# Second-order perturbation theory made rigorous with dressed annihilators: 4 electrons in 4 orbitals of silylacetylene with its C1–C2–Si angle at 80°

Silylacetylene (C₂H₄Si, SMILES C#C[SiH3], with its heavy atoms numbered from the left), with its C1–C2–Si angle set to 80°. Bond lengths in Å: C1–C2 1.20; C2–Si 1.85. We keep 4 electrons in 4 localized RHF/cc-pVDZ orbitals, and freeze the other 26. Filled in the mean field: 1 = sp(C2), 2 = π(C1–C2). Empty: 3 = π*(C1–C2), 4 = σ*(C2–Si).

H = Σ h_pq E_pq + ½ Σ (pq|rs) (E_pq E_rs − δ_qr E_ps), where E_pq = a†_p↑ a_q↑ + a†_p↓ a_q↓. It is defined by these rounded integrals, in units of 10 millihartree, with h_pq = h_qp and (pq|rs) = (qp|rs) = (rs|pq). Any others are zero.
h11 = −180, h22 = −166, h33 = −139, h44 = −95, h14 = −10, h23 = 17
(11|11) = 58, (11|22) = 38, (11|33) = 46, (11|44) = 35, (22|22) = 47, (22|33) = 47, (22|44) = 32, (33|33) = 52, (33|44) = 33, (44|44) = 38
(12|12) = 2, (13|13) = 6, (14|14) = 3, (23|23) = 12, (24|24) = 1, (34|34) = 1
(11|14) = 7, (11|23) = −11, (22|14) = 2, (22|23) = 2, (33|14) = 4, (33|23) = −3, (44|14) = 2, (44|23) = −3
(12|13) = −3, (12|34) = −1, (13|24) = −1, (13|34) = 2, (14|23) = −3

Proved bounds are rounded outwards, and the gaps between them come from the printed numbers. Means, estimates and other approximate numbers below are rounded one at a time, so a list of them can miss its exact total in the last digit, and one that shows as zero may just be small.

The aim is to bound the lowest energy E of 4 electrons from below. The plan, which follows Hastings, is to square operators that annihilate the ground state to first order in the repulsion. Write E12 for E_pq with p = 1 and q = 2, n1 = E11, T12 = E12 + E21, a1 = a_1↑ and |A|² = A†A.

## Normal order about the mean field

The mean-field determinant Φ = |2200⟩ has the energy −439, which is worked out below. Let i and j run over its filled orbitals and a and b over its empty ones, and count holes and excited electrons by x1 = 2 − n1, x2 = 2 − n2, x3 = n3 and x4 = n4. Then
H = −439 + F + V + V† + W,
where V = ½ Σ (ia|jb) E_ai E_bj excites two electrons:
V = 3 E31² − E31E42 + 1.5 E41² − 3 E41E32 + 6 E32² + 0.5 E42²
W is the rest of the repulsion, written with operators X_pq (p ≤ q) that give zero on Φ: the de-excitations E_ia, the T_ij and T_ab, and δn_p, which is n_p less its value in Φ. It is Σ (pq|rs) X_pq† X_rs, with a factor ½ on each term in which neither X is a de-excitation. That leaves a one-electron operator F. It is the Fock operator, measured from Φ,
48 x1 + 45 x2 + 29 x3 + 35 x4 + T14
less the self-repulsion that W gives to a single hole or excited electron, which is ½ Σ_k (ik|kj) or ½ Σ_c (ac|cb), summed over the orbitals on its own side:
F = 18 x1 + 20.5 x2 + 2.5 x3 + 15.5 x4 + T14

## A trial state

H is small enough to diagonalize numerically, so we use the ground state and its energy to choose a short trial state, allowing up to seven configurations and 26 determinants in all. For an upper bound, mix these configurations, where |↑20↓⟩ means a†_1↑ a†_2↑ a†_2↓ a†_4↓ acting on the vacuum, and so on:
φ1 = |2200⟩
φ2 = |2020⟩
φ3 = |0220⟩
φ4 = |↑↑↓↓⟩ − 2|↑↓↑↓⟩ + |↑↓↓↑⟩ + |↓↑↑↓⟩ − 2|↓↑↓↑⟩ + |↓↓↑↑⟩
φ5 = |0202⟩
φ6 = |↑20↓⟩ − |↓20↑⟩
The determinant |2200⟩ has the energy −2·180 − 2·166 + 58 + 47 + 4·38 − 2·2 = −439. By the Slater–Condon rules, the lower triangle of ⟨φi|H + 439|φj⟩ is
φ1: 0
φ2: 12, 83
φ3: 6, 2, 92
φ4: −18, −12, 6, 1104
φ5: 3, 0, 1, −12, 128
φ6: 2, 0, 4, 48, −8, 108
Take ψ = 200 φ1 − 27 φ2 − 12 φ3 + 3 φ4 − 5 φ5 − 5 φ6. Then ⟨ψ|H + 439|ψ⟩ = −98481 and ⟨ψ|ψ⟩ = 41056, so E ≤ −439 − 98481/41056 ≤ −441.39.

For comparison, second-order perturbation theory lowers the energy by Σ (ia|jb)(2 (ia|jb) − (ib|ja))/(ε_a + ε_b − ε_i − ε_j). With the diagonal of the Fock matrix as ε, and one term for each set of orbitals, that is 36/154 + 28/157 + 9/166 + 144/148 + 1/160 ≈ 1.45. It is an estimate, and not a bound in either direction.

## Dropping the rest of the repulsion

W gives zero on Φ, so dropping it costs nothing at first order. But it has to be nonnegative, and the factor ½, or the rounding of the integrals, can spoil that. Here T12² has the coefficient 1, |E13|² has 6 and each of their cross terms −3, whose square is more than the product. Add a little of some |X|², and pay for that out of F, using |E_ia|² ≤ x_i + x_a, δn_p² ≤ 2 x_p, and T_pq² ≤ 2 x_p + 2 x_q for two filled or two empty orbitals. Where W has some to spare, it can give to F instead, because an integer q has q² ≥ ±q. We tune these amounts numerically for the best bound, together with the weights of the squares in the next section.

Since the δn add up to zero, δn4 can be eliminated, and an exact Cholesky factorization of the coefficients then shows that
W + 2 δn2² + 0.9 T12² + 1.4|E13|² + 1.4|E14|² + 0.2|E24|² + 0.6 T34² − 2.1 δn3² − 1.4 δn4² − 0.8(δn2 + δn3)² ≥ 0.
Use (δn2 + δn3)² ≥ −x2 + x3. The terms after W are at most 4.6 x1 + 6.8 x2 − 0.3 x3 + 1.4 x4, which comes out of F.

## Dressing the annihilators

To first order the ground state is (1 − ½ Σ t_iajb E_ai E_bj) Φ, for some amplitudes t. To that order it is annihilated by a_a + θ_a and by a_i† + θ_i, where
θ_a = Σ t_iajb a_i E_bj (summed over i, j, b) and θ_i = −Σ t_iajb a_a† E_bj (summed over a, j, b).
Square each of these with a weight w_p, and add its partner w_p |θ_p†|², and the same for spin down. The squares contain w_p x_p, which comes out of F. Their cross terms add up to exactly V + V† if
t_iajb = (ia|jb)/(w_i + w_a + w_j + w_b).
What remains is the anticommutator w_p (θ†θ + θθ†), in which the partner has cancelled the terms with six fermion operators. To bound it, expand θ = Σ c_m m, where each m is a different product of three operators that create holes or excited electrons. Each m†m + mm† is at most 1. If m and m′ have no factor in common, m† anticommutes with m′. If they share one or two factors, their cross terms are at most ½ |c c′| or |c c′| times the number of holes and excited electrons in the spin orbitals that they don't share.

The constants add up to the second-order formula with w_a in place of ε_a and −w_i in place of ε_i, so the weights should be as large as F allows. Its coefficients of x, after paying for W, are (13.4, 13.7, 2.8, 14.1). There are as many holes as excited electrons, so a chemical potential can move any amount from one side to the other. Only the sums w_i + w_a matter, and the tightest limit is about w1 + w3 ≤ 16.2. It can be worth exceeding a limit, but then the leftover one-electron operator goes negative, and that is paid for below. To avoid that, some must also be kept back for the cross terms, and a term b T_pq between two filled or two empty orbitals needs the amounts kept back from them to have a product of about b² or more. We alternate between tuning and adjusting what is kept back for the cross terms, and stop after three adjustments. Tuning the weights numerically, together with the changes to W, gives
w1 = 6.4, w2 = 6.5, w3 = 6.4, w4 = 11
The second-order formula then gives 36/25.6 + 28/30.3 + 9/34.8 + 144/25.8 + 1/35 ≈ 8.20.
With Σ for the sum over the two spins, and rounding up,
θ1 = −(6/25.6) a3†E31 + (1/30.3) a3†E42 − (3/34.8) a4†E41 + (3/30.3) a4†E32
6.4 Σ (θ1†θ1 + θ1θ1†) ≤ 1 + 0.21 x1 + 0.26 x2 + 0.4 x3 + 0.37 x4
θ2 = (3/30.3) a3†E41 − (12/25.8) a3†E32 + (1/30.3) a4†E31 − (1/35) a4†E42
6.5 Σ (θ2†θ2 + θ2θ2†) ≤ 3.03 + 0.38 x1 + 0.32 x2 + 0.44 x3 + 0.47 x4
θ3 = (6/25.6) a1E31 − (1/30.3) a1E42 − (3/30.3) a2E41 + (12/25.8) a2E32
6.4 Σ (θ3†θ3 + θ3θ3†) ≤ 3.67 + 1.21 x1 + 1.18 x2 + 0.45 x3 + 0.5 x4
θ4 = (3/34.8) a1E41 − (3/30.3) a1E32 − (1/30.3) a2E31 + (1/35) a2E42
11 Σ (θ4†θ4 + θ4θ4†) ≤ 0.52 + 0.22 x1 + 0.26 x2 + 0.23 x3 + 0.13 x4

Subtracting all this leaves the one-electron operator
4.98 x1 + 5.18 x2 − 5.12 x3 + 1.63 x4 + T14
It is zero in Φ. Filling the lowest eigenvectors of its matrix, with their eigenvalues bounded in exact arithmetic, shows that it is never below −0.3. Hence
E ≥ −439 − 1 − 3.03 − 3.67 − 0.52 − 0.3 = −447.52

The lower bound is at most 6.13 below the upper bound. Evaluating each nonnegative part in ψ shows where that slack lies.

| part | slack |
| --- | --- |
| the squares of the dressed operators | 4.15 |
| their partners | 0.15 |
| the bounds on the anticommutators | 0.24 |
| the dropped W, and the bounds on the terms added to it | 1.34 |
| the leftover one-electron operator | 0.24 |
| rounding of the total and of the rows above | 0.01 |

We also tried keeping parts of |E13|² and |E23|² back from W and dressing them too, but that didn't raise the bound, so we stay with the simpler proof. For such a try we roughly estimate each de-excitation's gain, and take up to four, in the order of their orbitals, from those whose estimates are over 8% of the largest.

## Result

So −447.52 ≤ E ≤ −441.39 is proved for this Hamiltonian. The window is 6.13 wide (about 61 millihartree), against the 2.39 by which the upper bound lies below the mean-field determinant. Diagonalizing in floating point gives E ≈ −441.44, which isn't part of the proof.

# The same method for 4 electrons in 4 orbitals of silylacetylene with its C1–C2–Si angle at 100°

Silylacetylene (C₂H₄Si, SMILES C#C[SiH3], with its heavy atoms numbered from the left), with its C1–C2–Si angle set to 100°. Bond lengths in Å: C1–C2 1.20; C2–Si 1.85. We keep 4 electrons in 4 localized RHF/cc-pVDZ orbitals, and freeze the other 26. Filled in the mean field: 1 = sp(C2) + sp(Si), 2 = π(C1–C2). Empty: 3 = π*(C1–C2), 4 = σ*(C2–Si).

H = Σ h_pq E_pq + ½ Σ (pq|rs) (E_pq E_rs − δ_qr E_ps), where E_pq = a†_p↑ a_q↑ + a†_p↓ a_q↓. It is defined by these rounded integrals, in units of 10 millihartree, with h_pq = h_qp and (pq|rs) = (qp|rs) = (rs|pq). Any others are zero.
h11 = −182, h22 = −164, h33 = −136, h44 = −96, h14 = −15, h23 = 18
(11|11) = 57, (11|22) = 38, (11|33) = 45, (11|44) = 38, (22|22) = 47, (22|33) = 48, (22|44) = 30, (33|33) = 52, (33|44) = 33, (44|44) = 39
(12|12) = 2, (13|13) = 5, (14|14) = 5, (23|23) = 13, (24|24) = 1, (34|34) = 1
(11|14) = 9, (11|23) = −11, (22|14) = 3, (22|23) = 1, (33|14) = 6, (33|23) = −2, (44|14) = 3, (44|23) = −6
(12|13) = −3, (12|34) = −1, (13|24) = −1, (13|34) = 2, (14|23) = −4, (24|34) = −1

The aim is to bound the lowest energy E of 4 electrons from below.

## Normal order about the mean field

The mean-field determinant Φ = |2200⟩ has the energy −440, which is worked out below. Let i and j run over its filled orbitals and a and b over its empty ones, and count holes and excited electrons by x1 = 2 − n1, x2 = 2 − n2, x3 = n3 and x4 = n4. Then
H = −440 + F + V + V† + W,
where V = ½ Σ (ia|jb) E_ai E_bj excites two electrons:
V = 2.5 E31² − E31E42 + 2.5 E41² − 4 E41E32 + 6.5 E32² + 0.5 E42²
W is the rest of the repulsion, written with operators X_pq (p ≤ q) that give zero on Φ: the de-excitations E_ia, the T_ij and T_ab, and δn_p, which is n_p less its value in Φ. That leaves a one-electron operator F. It is the Fock operator, measured from Φ,
51 x1 + 43 x2 + 32 x3 + 34 x4
less the self-repulsion that W gives to a single hole or excited electron, which is ½ Σ_k (ik|kj) or ½ Σ_c (ac|cb), summed over the orbitals on its own side:
F = 21.5 x1 + 18.5 x2 + 5.5 x3 + 14 x4

## A trial state

H is small enough to diagonalize numerically, so we use the ground state and its energy to choose a short trial state, allowing up to seven configurations and 26 determinants in all. For an upper bound, mix these configurations, where |2200⟩ means a†_1↑ a†_1↓ a†_2↑ a†_2↓ acting on the vacuum, and so on:
φ1 = |2200⟩
φ2 = |2020⟩
φ3 = |↑↑↓↓⟩ − 2|↑↓↑↓⟩ + |↑↓↓↑⟩ + |↓↑↑↓⟩ − 2|↓↑↓↑⟩ + |↓↓↑↑⟩
φ4 = |0220⟩
φ5 = |0202⟩
The determinant |2200⟩ has the energy −2·182 − 2·164 + 57 + 47 + 4·38 − 2·2 = −440. By the Slater–Condon rules, the lower triangle of ⟨φi|H + 440|φj⟩ is
φ1: 0
φ2: 13, 83
φ3: −24, −18, 1182
φ4: 5, 2, 6, 105
φ5: 5, 0, −18, 1, 124
Take ψ = 200 φ1 − 29 φ2 + 3 φ3 − 9 φ4 − 7 φ5. Then ⟨ψ|H + 440|ψ⟩ = −111844 and ⟨ψ|ψ⟩ = 41079, so E ≤ −440 − 111844/41079 ≤ −442.72.

For comparison, second-order perturbation theory lowers the energy by Σ (ia|jb)(2 (ia|jb) − (ib|ja))/(ε_a + ε_b − ε_i − ε_j). With the diagonal of the Fock matrix as ε, and one term for each set of orbitals, that is 25/166 + 52/160 + 25/170 + 169/150 + 1/154 ≈ 1.76.

## Dropping the rest of the repulsion

W gives zero on Φ, so dropping it costs nothing at first order. But it has to be nonnegative, and the factor ½, or the rounding of the integrals, can spoil that. Here T12² has the coefficient 1, |E13|² has 5 and each of their cross terms −3, whose square is more than the product. Add a little of some |X|², and pay for that out of F, using |E_ia|² ≤ x_i + x_a, δn_p² ≤ 2 x_p, and T_pq² ≤ 2 x_p + 2 x_q for two filled or two empty orbitals. Where W has some to spare, it can give to F instead, because an integer q has q² ≥ ±q.

Since the δn add up to zero, δn4 can be eliminated, and an exact Cholesky factorization of the coefficients then shows that
W + 0.3 δn2² + 0.8 T12² + 1.4|E13|² + 3.5|E14|² + 0.8 T34² − 0.2 δn3² − 3.5 δn4² − 1.3(δn2 + δn3)² ≥ 0.
Use (δn2 + δn3)² ≥ −x2 + x3. The terms after W are at most 6.5 x1 + 3.5 x2 + 1.5 x3 + 1.6 x4, which comes out of F.

## Dressing the annihilators

The constants add up to the second-order formula with w_a in place of ε_a and −w_i in place of ε_i, so the weights should be as large as F allows. Its coefficients of x, after paying for W, are (15, 15, 4, 12.4). Only the sums w_i + w_a matter, and the tightest limit is about w1 + w3 ≤ 19. It can be worth exceeding a limit, but then the leftover one-electron operator goes negative, and that is paid for below. Tuning the weights numerically, together with the changes to W, gives
w1 = 7.6, w2 = 7.5, w3 = 7.5, w4 = 16
The second-order formula then gives 25/30.2 + 52/38.6 + 25/47.2 + 169/30 + 1/47 ≈ 8.36.
With Σ for the sum over the two spins, and rounding up,
θ1 = −(5/30.2) a3†E31 + (1/38.6) a3†E42 − (5/47.2) a4†E41 + (4/38.6) a4†E32
7.6 Σ (θ1†θ1 + θ1θ1†) ≤ 0.86 + 0.22 x1 + 0.3 x2 + 0.43 x3 + 0.39 x4
θ2 = (4/38.6) a3†E41 − (13/30) a3†E32 + (1/38.6) a4†E31 − (1/47) a4†E42
7.5 Σ (θ2†θ2 + θ2θ2†) ≤ 3.09 + 0.43 x1 + 0.36 x2 + 0.46 x3 + 0.51 x4
θ3 = (5/30.2) a1E31 − (1/38.6) a1E42 − (4/38.6) a2E41 + (13/30) a2E32
7.5 Σ (θ3†θ3 + θ3θ3†) ≤ 3.49 + 1.09 x1 + 1.04 x2 + 0.47 x3 + 0.55 x4
θ4 = (5/47.2) a1E41 − (4/38.6) a1E32 − (1/38.6) a2E31 + (1/47) a2E42
16 Σ (θ4†θ4 + θ4θ4†) ≤ 0.94 + 0.33 x1 + 0.42 x2 + 0.38 x3 + 0.22 x4

Subtracting all this leaves the one-electron operator
5.33 x1 + 5.38 x2 − 5.24 x3 − 5.27 x4
It is zero in Φ. Filling the lowest eigenvectors of its matrix, with their eigenvalues bounded in exact arithmetic, shows that it is never below 0. Hence
E ≥ −440 − 0.86 − 3.09 − 3.49 − 0.94 = −448.38

The lower bound is at most 5.66 below the upper bound.

| part | slack |
| --- | --- |
| the squares of the dressed operators | 3.85 |
| their partners | 0.15 |
| the bounds on the anticommutators | 0.26 |
| the dropped W, and the bounds on the terms added to it | 1.39 |
| the leftover one-electron operator | 0.01 |

## Dressing the de-excitations too

The squares would vanish on the ground state, to first order, if their amplitudes were right. But moving the pair from 2 to 3 has t ≈ 0.43, against 0.15 in ψ, because its denominator is too small. The dropped W contains (ia|ia) |E_ia|², which repels the state in which both electrons have moved from i to a. So keep a part k |E_ia|² back from W, and dress it as well. Between the occupations (2, 0) and (0, 2) of i and a, |E_ia|² + t (E_ai² + E_ia²) + 2t² is at least the square 2 (t, 1)ᵀ(t, 1), and elsewhere it is nonnegative. That adds 2k to the denominator D = 2 w_i + 2 w_a of this one amplitude. If all of K = (ia|ia) could be kept, the gain would be K²/D − K²/(D + 2K).

| i → a | K | D | estimated gain |
| --- | --- | --- | --- |
| 1 → 3 | 5 | 30.2 | 0.21 |
| 1 → 4 | 5 | 47.2 | 0.09 |
| 2 → 3 | 13 | 30 | 2.62 |
| 2 → 4 | 1 | 47 | 0.00 |

But the more is kept, the more it costs to keep the rest of W nonnegative. In this step we consider only the de-excitations whose estimated gains are over 8% of the largest, and at most the first four of those. Try it for 2 → 3. Tuning everything again gives k = 4.3 for 2 → 3.

Since the δn add up to zero, δn4 can be eliminated, and an exact Cholesky factorization of the coefficients then shows that
W − 4.3|E23|² + 1.4 δn1² + 1.6 δn2² + 0.8 T12² + 1.3|E13|² + 1.4|E14|² + 0.8 T34² − δn3² − 2.4 δn4² ≥ 0.
Apart from those kept back, the terms after W are at most 7.1 x1 + 4.8 x2 + 1.9 x3 + 0.6 x4, which comes out of F.

The weights from the same tuning are
w1 = 7.6, w2 = 6.8, w3 = 6.8, w4 = 16
for which the second-order formula gives 25/28.8 + 52/37.2 + 25/47.2 + 169/35.8 + 1/45.6 ≈ 7.54.
With the new denominators in the θ,
7.6 Σ (θ1†θ1 + θ1θ1†) ≤ 0.92 + 0.23 x1 + 0.32 x2 + 0.46 x3 + 0.41 x4
6.8 Σ (θ2†θ2 + θ2θ2†) ≤ 2.06 + 0.36 x1 + 0.29 x2 + 0.38 x3 + 0.42 x4
6.8 Σ (θ3†θ3 + θ3θ3†) ≤ 2.46 + 0.9 x1 + 0.86 x2 + 0.4 x3 + 0.47 x4
16 Σ (θ4†θ4 + θ4θ4†) ≤ 0.98 + 0.34 x1 + 0.45 x2 + 0.4 x3 + 0.22 x4
4.3 (|E23|² + (13/35.8)(E32² + E23²)) ≥ −1.14

Subtracting all this leaves the one-electron operator
4.97 x1 + 4.98 x2 − 4.84 x3 − 4.12 x4
It is zero in Φ. Filling the lowest eigenvectors of its matrix, with their eigenvalues bounded in exact arithmetic, shows that it is never below 0. Hence
E ≥ −440 − 0.92 − 2.06 − 2.46 − 0.98 − 1.14 = −447.56

The lower bound is at most 4.84 below the upper bound.

| part | slack |
| --- | --- |
| the squares of the dressed operators | 2.76 |
| their partners | 0.11 |
| the bounds on the anticommutators | 0.23 |
| the dressed E23 | 0.45 |
| the dropped W, and the bounds on the terms added to it | 1.27 |
| the leftover one-electron operator | 0.01 |
| rounding of the total and of the rows above | 0.01 |

## Result

So −447.56 ≤ E ≤ −442.72 is proved for this Hamiltonian. The window is 4.84 wide (about 48 millihartree), against the 2.72 by which the upper bound lies below the mean-field determinant. Diagonalizing in floating point gives E ≈ −442.78, which isn't part of the proof.

# The same method for one C–C π bond and one Si–C σ bond of silylacetylene with its C1–C2–Si angle at 180°

Silylacetylene (C₂H₄Si, SMILES C#C[SiH3], with its heavy atoms numbered from the left), with its C1–C2–Si angle set to 180°. Bond lengths in Å: C1–C2 1.20; C2–Si 1.85. We keep 4 electrons in 4 localized RHF/cc-pVDZ orbitals, and freeze the other 26. Filled in the mean field: 1 = σ(C2–Si), 2 = π(C1–C2). Empty: 3 = π*(C1–C2), 4 = σ*(C2–Si).

H = Σ h_pq E_pq + ½ Σ (pq|rs) (E_pq E_rs − δ_qr E_ps), where E_pq = a†_p↑ a_q↑ + a†_p↓ a_q↓. It is defined by these rounded integrals, in units of 10 millihartree, with h_pq = h_qp and (pq|rs) = (qp|rs) = (rs|pq). Any others are zero.
h11 = −203, h22 = −161, h33 = −129, h44 = −103, h14 = −25, h23 = 22
(11|11) = 63, (11|22) = 38, (11|33) = 41, (11|44) = 47, (22|22) = 47, (22|33) = 48, (22|44) = 29, (33|33) = 52, (33|44) = 31, (44|44) = 42
(12|12) = 2, (13|13) = 4, (14|14) = 10, (23|23) = 13, (24|24) = 1, (34|34) = 2
(11|14) = 10, (11|23) = −12, (22|14) = 8, (33|14) = 10, (44|14) = 4, (44|23) = −9
(12|13) = −3, (12|24) = 1, (12|34) = −2, (13|24) = −1, (13|34) = 2, (14|23) = −4, (24|34) = −1

The aim is to bound the lowest energy E of 4 electrons from below.

## Normal order about the mean field

The mean-field determinant Φ = |2200⟩ has the energy −470, which is worked out below. Let i and j run over its filled orbitals and a and b over its empty ones, and count holes and excited electrons by x1 = 2 − n1, x2 = 2 − n2, x3 = n3 and x4 = n4. Then
H = −470 + F + V + V† + W,
where V = ½ Σ (ia|jb) E_ai E_bj excites two electrons:
V = 2 E31² − E31E42 + 5 E41² − 4 E41E32 + 6.5 E32² + 0.5 E42²
W is the rest of the repulsion, written with operators X_pq (p ≤ q) that give zero on Φ: the de-excitations E_ia, the T_ij and T_ab, and δn_p, which is n_p less its value in Φ. That leaves a one-electron operator F. It is the Fock operator, measured from Φ,
66 x1 + 40 x2 + 32 x3 + 38 x4 + T23
less the self-repulsion that W gives to a single hole or excited electron, which is ½ Σ_k (ik|kj) or ½ Σ_c (ac|cb), summed over the orbitals on its own side:
F = 33.5 x1 + 15.5 x2 + 5 x3 + 16 x4 + T23

## A trial state

H is small enough to diagonalize numerically, so we use the ground state and its energy to choose a short trial state, allowing up to seven configurations and 26 determinants in all. For an upper bound, mix these configurations, where |2200⟩ means a†_1↑ a†_1↓ a†_2↑ a†_2↓ acting on the vacuum, and so on:
φ1 = |2200⟩
φ2 = |2020⟩
φ3 = |0202⟩
φ4 = |↑↑↓↓⟩ − 2|↑↓↑↓⟩ + |↑↓↓↑⟩ + |↓↑↑↓⟩ − 2|↓↑↓↑⟩ + |↓↓↑↑⟩
φ5 = |0220⟩
φ6 = |0022⟩
The determinant |2200⟩ has the energy −2·203 − 2·161 + 63 + 47 + 4·38 − 2·2 = −470. By the Slater–Condon rules, the lower triangle of ⟨φi|H + 470|φj⟩ is
φ1: 0
φ2: 13, 77
φ3: 10, 0, 145
φ4: −24, −12, −12, 1398
φ5: 4, 2, 2, 12, 155
φ6: 0, 10, 13, −24, 1, 220
Take ψ = 200 φ1 − 32 φ2 − 13 φ3 + 3 φ4 − 5 φ5 + 3 φ6. Then ⟨ψ|H + 470|ψ⟩ = −133026 and ⟨ψ|ψ⟩ = 41335, so E ≤ −470 − 133026/41335 ≤ −473.21.

For comparison, second-order perturbation theory lowers the energy by Σ (ia|jb)(2 (ia|jb) − (ib|ja))/(ε_a + ε_b − ε_i − ε_j). With the diagonal of the Fock matrix as ε, and one term for each set of orbitals, that is 16/196 + 52/176 + 100/208 + 169/144 + 1/156 ≈ 2.04.

## Dropping the rest of the repulsion

W gives zero on Φ, so dropping it costs nothing at first order. But it has to be nonnegative, and the factor ½, or the rounding of the integrals, can spoil that. Here T12² has the coefficient 1, |E13|² has 4 and each of their cross terms −3, whose square is more than the product. Add a little of some |X|², and pay for that out of F, using |E_ia|² ≤ x_i + x_a, δn_p² ≤ 2 x_p, and T_pq² ≤ 2 x_p + 2 x_q for two filled or two empty orbitals. Where W has some to spare, it can give to F instead, because an integer q has q² ≥ ±q.

Since the δn add up to zero, δn4 can be eliminated, and an exact Cholesky factorization of the coefficients then shows that
W + 0.8 δn4² + 0.9 T12² + 2.1|E13|² + 1.6|E14|² + 0.9|E24|² + 0.2 T34² − 1.9 δn1² − 0.8 δn2² ≥ 0.
The terms after W are at most 3.6 x1 + 1.9 x2 + 2.5 x3 + 4.5 x4, which comes out of F.

## Dressing the annihilators

The constants add up to the second-order formula with w_a in place of ε_a and −w_i in place of ε_i, so the weights should be as large as F allows. Its coefficients of x, after paying for W, are (29.9, 13.6, 2.5, 11.5). Only the sums w_i + w_a matter, and the tightest limit is about w2 + w3 ≤ 16.1. It can be worth exceeding a limit, but then the leftover one-electron operator goes negative, and that is paid for below. Tuning the weights numerically, together with the changes to W, gives
w1 = 23, w2 = 5.9, w3 = 5.9, w4 = 14
The second-order formula then gives 16/57.8 + 52/48.8 + 100/74 + 169/23.6 + 1/39.8 ≈ 9.88.
With Σ for the sum over the two spins, and rounding up,
θ1 = −(4/57.8) a3†E31 + (1/48.8) a3†E42 − (10/74) a4†E41 + (4/48.8) a4†E32
23 Σ (θ1†θ1 + θ1θ1†) ≤ 1.57 + 0.39 x1 + 0.54 x2 + 0.76 x3 + 0.67 x4
θ2 = (4/48.8) a3†E41 − (13/23.6) a3†E32 + (1/48.8) a4†E31 − (1/39.8) a4†E42
5.9 Σ (θ2†θ2 + θ2θ2†) ≤ 3.72 + 0.32 x1 + 0.28 x2 + 0.38 x3 + 0.4 x4
θ3 = (4/57.8) a1E31 − (1/48.8) a1E42 − (4/48.8) a2E41 + (13/23.6) a2E32
5.9 Σ (θ3†θ3 + θ3θ3†) ≤ 3.77 + 0.57 x1 + 0.55 x2 + 0.3 x3 + 0.34 x4
θ4 = (10/74) a1E41 − (4/48.8) a1E32 − (1/48.8) a2E31 + (1/39.8) a2E42
14 Σ (θ4†θ4 + θ4θ4†) ≤ 0.84 + 0.28 x1 + 0.33 x2 + 0.28 x3 + 0.19 x4

Subtracting all this leaves the one-electron operator
5.34 x1 + 6 x2 − 5.12 x3 − 4.1 x4 + T23
It is zero in Φ. Filling the lowest eigenvectors of its matrix, with their eigenvalues bounded in exact arithmetic, shows that it is never below −1.31. Hence
E ≥ −470 − 1.57 − 3.72 − 3.77 − 0.84 − 1.31 = −481.21

The lower bound is at most 8.00 below the upper bound.

| part | slack |
| --- | --- |
| the squares of the dressed operators | 4.46 |
| their partners | 0.21 |
| the bounds on the anticommutators | 0.26 |
| the dropped W, and the bounds on the terms added to it | 1.69 |
| the leftover one-electron operator | 1.37 |
| rounding of the total and of the rows above | 0.01 |

## Dressing the de-excitations too

The squares would vanish on the ground state, to first order, if their amplitudes were right. But moving the pair from 2 to 3 has t ≈ 0.55, against 0.16 in ψ, because its denominator is too small. So keep a part k |E_ia|² back from W, and dress it as well.

| i → a | K | D | estimated gain |
| --- | --- | --- | --- |
| 1 → 3 | 4 | 57.8 | 0.03 |
| 1 → 4 | 10 | 74 | 0.29 |
| 2 → 3 | 13 | 23.6 | 3.75 |
| 2 → 4 | 1 | 39.8 | 0.00 |

Try it for 2 → 3. Tuning everything again gives k = 2.8 for 2 → 3.

Since the δn add up to zero, δn4 can be eliminated, and an exact Cholesky factorization of the coefficients then shows that
W − 2.8|E23|² + 0.5 δn3² + 0.9 T12² + 2.1|E13|² + 3.2|E14|² + 0.9|E24|² + 0.2 T34² − 0.5 δn1² − 1.5 δn2² ≥ 0.
Apart from those kept back, the terms after W are at most 6.6 x1 + 1.2 x2 + 3.5 x3 + 4.5 x4, which comes out of F.

The weights from the same tuning are
w1 = 20, w2 = 5.5, w3 = 5.5, w4 = 15
for which the second-order formula gives 16/51 + 52/46 + 100/70 + 169/27.6 + 1/41 ≈ 9.02.
With the new denominators in the θ,
20 Σ (θ1†θ1 + θ1θ1†) ≤ 1.56 + 0.39 x1 + 0.53 x2 + 0.77 x3 + 0.68 x4
5.5 Σ (θ2†θ2 + θ2θ2†) ≤ 2.59 + 0.28 x1 + 0.24 x2 + 0.32 x3 + 0.35 x4
5.5 Σ (θ3†θ3 + θ3θ3†) ≤ 2.65 + 0.51 x1 + 0.49 x2 + 0.27 x3 + 0.31 x4
15 Σ (θ4†θ4 + θ4θ4†) ≤ 1 + 0.33 x1 + 0.39 x2 + 0.33 x3 + 0.22 x4
2.8 (|E23|² + (13/27.6)(E32² + E23²)) ≥ −1.25

Subtracting all this leaves the one-electron operator
5.39 x1 + 7.15 x2 − 5.69 x3 − 5.06 x4 + T23
It is zero in Φ. Filling the lowest eigenvectors of its matrix, with their eigenvalues bounded in exact arithmetic, shows that it is never below −1.02. Hence
E ≥ −470 − 1.56 − 2.59 − 2.65 − 1 − 1.25 − 1.02 = −480.07

The lower bound is at most 6.86 below the upper bound.

| part | slack |
| --- | --- |
| the squares of the dressed operators | 3.17 |
| their partners | 0.15 |
| the bounds on the anticommutators | 0.26 |
| the dressed E23 | 0.58 |
| the dropped W, and the bounds on the terms added to it | 1.59 |
| the leftover one-electron operator | 1.10 |
| rounding of the total and of the rows above | 0.01 |

## Result

So −480.07 ≤ E ≤ −473.21 is proved for this Hamiltonian. The window is 6.86 wide (about 69 millihartree), against the 3.21 by which the upper bound lies below the mean-field determinant. Diagonalizing in floating point gives E ≈ −473.27, which isn't part of the proof.